Traces of powers of H for the transverse-field Ising model on an open chain of four sites

Each site has a spin ½ with Pauli matrices X, Y, Z, and a string is a product of these. From symmetries and four moments of the spectrum, bound the lowest eigenvalue E₀ of
  (a) H = −Z₁Z₂ − Z₂Z₃ − Z₃Z₄ − 4X₁ − 5X₂ − 5X₃ − 4X₄
  (b) H = Z₁Z₂ + Z₂Z₃ + Z₃Z₄ − 4X₁ − 3X₂ − 3X₃ − 4X₄

Bounds are rounded outwards (lower ones down, upper ones up). Percentages come from the rounded numbers as printed.

(a) Let τ be the trace divided by 16, which picks out the constant term. Then τ(H) = 0 and τ(H²) = 1 + 1 + 1 + 16 + 25 + 25 + 16 = 85. The commuting pairs give
  2(−Z₁Z₂)(−Z₂Z₃) = 2Z₁Z₃
  2(−Z₁Z₂)(−Z₃Z₄) = 2Z₁Z₂Z₃Z₄
  2(−Z₁Z₂)(−5X₃) = 10Z₁Z₂X₃
  2(−Z₁Z₂)(−4X₄) = 8Z₁Z₂X₄
  2(−Z₂Z₃)(−Z₃Z₄) = 2Z₂Z₄
  2(−Z₂Z₃)(−4X₁) = 8X₁Z₂Z₃
  2(−Z₂Z₃)(−4X₄) = 8Z₂Z₃X₄
  2(−Z₃Z₄)(−4X₁) = 8X₁Z₃Z₄
  2(−Z₃Z₄)(−5X₂) = 10X₂Z₃Z₄
  2(−4X₁)(−5X₂) = 40X₁X₂
  2(−4X₁)(−5X₃) = 40X₁X₃
  2(−4X₁)(−4X₄) = 32X₁X₄
  2(−5X₂)(−5X₃) = 50X₂X₃
  2(−5X₂)(−4X₄) = 40X₂X₄
  2(−5X₃)(−4X₄) = 40X₃X₄
so H² = 85 + 2Z₁Z₃ + 2Z₁Z₂Z₃Z₄ + 10Z₁Z₂X₃ + 8Z₁Z₂X₄ + 2Z₂Z₄ + 8X₁Z₂Z₃ + 8Z₂Z₃X₄ + 8X₁Z₃Z₄ + 10X₂Z₃Z₄ + 40X₁X₂ + 40X₁X₃ + 32X₁X₄ + 50X₂X₃ + 40X₂X₄ + 40X₃X₄. Pairing equal strings, τ(H³) = 0 and τ(H⁴) = 85² + 2² + 2² + 10² + 8² + 2² + 8² + 8² + 8² + 10² + 40² + 40² + 32² + 50² + 40² + 40² = 17617.

By Samuelson's inequality, a value taken by a fraction w of a list is within √(variance·(1/w − 1)) of its mean. With w = 1/16, E₀ ≥ −√(85·15) = −5√51 ≥ −35.7072.

The string Y₁Z₂Y₃Z₄ anticommutes with every term, so −E₀ is a level of equal multiplicity, and E₀² fills at least 1/8 of the spectrum of H². For H², the variance is τ(H⁴) − τ(H²)². Here the mean is 85 and the variance is 17617 − 7225 = 10392. So E₀² ≤ 85 + √(10392·7) = 85 + 2√18186, and E₀ ≥ −18.8338.

The best mixed state proportional to (H − b)² has as its energy the lower root of τ(H²)x² − τ(H³)x − τ(H²)². From 85x² − 7225 = 0, E₀ ≤ −√85 ≤ −9.2195. To do better, take these blocks side by side (unnormalized, with Z = 1 on ↑):
  6|↑↑↑⟩ + 5|↑↑↓⟩ + 5|↑↓↑⟩ + 5|↑↓↓⟩ + 5|↓↑↑⟩ + 5|↓↑↓⟩ + 5|↓↓↑⟩ + 6|↓↓↓⟩ on sites 1, 2 and 3, with ⟨X₁⟩ = ⟨X₂⟩ = ⟨X₃⟩ = 110/111, ⟨Z₃⟩ = 0, ⟨Z₁Z₂⟩ = ⟨Z₂Z₃⟩ = 11/111
  |↑⟩ + |↓⟩ on site 4, with ⟨X₄⟩ = 1, ⟨Z₄⟩ = 0
A term's mean is the product of its parts' means in the blocks. This gives ⟨H⟩ = −11/111 − 11/111 − 4·(110/111) − 5·(110/111) − 5·(110/111) − 4 = −2006/111 ≤ −18.0720.

Hence −18.8338 ≤ E₀ ≤ −18.0720, a gap of 4.2% of the trial energy's depth below the spectrum's mean (at 0). Numerically (uncertified) E₀ ≈ −18.1613, so the lower bound has 88% of the slack.

(b) Here τ(H²) = 1 + 1 + 1 + 16 + 9 + 9 + 16 = 53. The commuting pairs give
  2(Z₁Z₂)(Z₂Z₃) = 2Z₁Z₃
  2(Z₁Z₂)(Z₃Z₄) = 2Z₁Z₂Z₃Z₄
  2(Z₁Z₂)(−3X₃) = −6Z₁Z₂X₃
  2(Z₁Z₂)(−4X₄) = −8Z₁Z₂X₄
  2(Z₂Z₃)(Z₃Z₄) = 2Z₂Z₄
  2(Z₂Z₃)(−4X₁) = −8X₁Z₂Z₃
  2(Z₂Z₃)(−4X₄) = −8Z₂Z₃X₄
  2(Z₃Z₄)(−4X₁) = −8X₁Z₃Z₄
  2(Z₃Z₄)(−3X₂) = −6X₂Z₃Z₄
  2(−4X₁)(−3X₂) = 24X₁X₂
  2(−4X₁)(−3X₃) = 24X₁X₃
  2(−4X₁)(−4X₄) = 32X₁X₄
  2(−3X₂)(−3X₃) = 18X₂X₃
  2(−3X₂)(−4X₄) = 24X₂X₄
  2(−3X₃)(−4X₄) = 24X₃X₄
so H² = 53 + 2Z₁Z₃ + 2Z₁Z₂Z₃Z₄ − 6Z₁Z₂X₃ − 8Z₁Z₂X₄ + 2Z₂Z₄ − 8X₁Z₂Z₃ − 8Z₂Z₃X₄ − 8X₁Z₃Z₄ − 6X₂Z₃Z₄ + 24X₁X₂ + 24X₁X₃ + 32X₁X₄ + 18X₂X₃ + 24X₂X₄ + 24X₃X₄. Pairing equal strings, τ(H³) = 0 and τ(H⁴) = 53² + 2² + 2² + 6² + 8² + 2² + 8² + 8² + 8² + 6² + 24² + 24² + 32² + 18² + 24² + 24² = 6801.

With w = 1/16, E₀ ≥ −√(53·15) = −√795 ≥ −28.1958.

The string Y₁Z₂Y₃Z₄ anticommutes with every term, so E₀² fills at least 1/8 of the spectrum of H². Here the mean is 53 and the variance is 6801 − 2809 = 3992. So E₀² ≤ 53 + √(3992·7) = 53 + 2√6986, and E₀ ≥ −14.838.

From 53x² − 2809 = 0, E₀ ≤ −√53 ≤ −7.2801. To do better, take these blocks side by side:
  5|↑↑⟩ + 6|↑↓⟩ + 6|↓↑⟩ + 5|↓↓⟩ on sites 1 and 2, with ⟨X₁⟩ = ⟨X₂⟩ = 60/61, ⟨Z₂⟩ = 0, ⟨Z₁Z₂⟩ = −11/61
  5|↑↑⟩ + 6|↑↓⟩ + 6|↓↑⟩ + 5|↓↓⟩ on sites 3 and 4, with ⟨X₃⟩ = ⟨X₄⟩ = 60/61, ⟨Z₃⟩ = 0, ⟨Z₃Z₄⟩ = −11/61
This gives ⟨H⟩ = −11/61 − 11/61 − 4·(60/61) − 3·(60/61) − 3·(60/61) − 4·(60/61) = −862/61 ≤ −14.1311.

Hence −14.838 ≤ E₀ ≤ −14.1311, a gap of 5.0% of the trial energy's depth below the spectrum's mean (at 0). Numerically E₀ ≈ −14.2264, so the lower bound has 87% of the slack.